12 particles with the Gaussian core exp(−4r²) in a periodic 2D cell

12 identical classical particles lie in a periodic cell of area 12, which is a 60° rhombus. They and their images interact by v(r) = exp(−4r²). Enclose e₀, the least value of the energy per particle e.

Bounds, including the one on the difference from the infinite crystal, are rounded outwards (lower ones down, upper ones up). Gaps come from the printed bounds.

The edges are 3.722, 3.722, and the wave exp(2πik·x) with indices (n₁ n₂) has k² = q/10.392, where q = n₁² + n₂² − n₁n₂. Take Ewald's split v = s + w with s = v and w = 0, as this Gaussian is narrow, and let a hat denote the Fourier transform. Then e = b + ½ Σ s(r) + ½ Σ m ŵ(k). The first sum is over a particle's partners and images, averaged over particles, and the second over k ≠ 0, with m = |Σ exp(2πik·x)|²/144. The constant is b = [ŵ(0) − w(0)]/2 = 0. Both sums are nonnegative, so e₀ ≥ 0.

A Bravais lattice fits if its reciprocal basis has integer indices with determinant ±12. The best found are:
basis | q | first three r (partners) | ½ Σ s | e, at most
(2 4) (2 −2) | 12, 12 | 1.075 (6), 1.861 (6), 2.149 (6) | 0.029596724004 | 0.029596725
(3 0) (1 4) | 9, 13 | 0.931 (2), 1.118 (2), 1.241 (2) | 0.0402 | 0.0402
(3 3) (2 −2) | 9, 12 | 0.931 (2), 1.075 (2), 1.422 (4) | 0.0418 | 0.0418
(1 3) (4 0) | 7, 16 | 0.821 (2), 1.241 (2), 1.352 (2) | 0.07042 | 0.0705
None of 304 numerical descents beats the first.

Following Delsarte and Yudin, move a function g(x) = Σ g_k cos(2πk·x)/12 from the first sum to the second. Both stay nonnegative if g lies below s summed over images and g_k ≥ −ŵ(k), and the bound rises by [g₀ − g(0)]/2. Linear programs find g, and Taylor bounds on boxes prove the inequality. Gaps are relative to the 0.0296 between b and the upper bound. The relaxed (dual) optimum can give an unused wave an impossible m ≤ −0.002, and the first with k² < 5.5 is named.
q up to | waves | lower bound | gap | violated | seconds
3 | 12 | 0.0081 | 73% | m(2 2) = −0.33 | 0.1
4 | 18 | 0.02529 | 15% | m(3 2) = −0.14 | 0.1
9 | 36 | 0.029596673 | 0.00018% | – | 0.2 (second of two passes)
So 0.029596673 ≤ e₀ ≤ 0.029596725. The smallest gaps also reflect the solver's tolerance, which tightens from row to row.

The waves of the best certificate, with m averaged over those related by symmetry (uncertified; 0 means zero within the solvers' tolerance):
indices | number | q | k | g_k
(1 1) | 6 | 1 | 0.310 | 0.173
(2 1) | 6 | 3 | 0.537 | 0.0774
(2 2) | 6 | 4 | 0.620 | 0.0483
(3 2) | 12 | 7 | 0.821 | 0.00559
(3 3) | 6 | 9 | 0.931 | 5.7×10⁻⁶
In every row, the relaxed m and trial m are 0.

The infinite triangular crystal has e = 0.029596724004. The trial matches that, and nothing in this cell is more than 5.2×10⁻⁸ lower.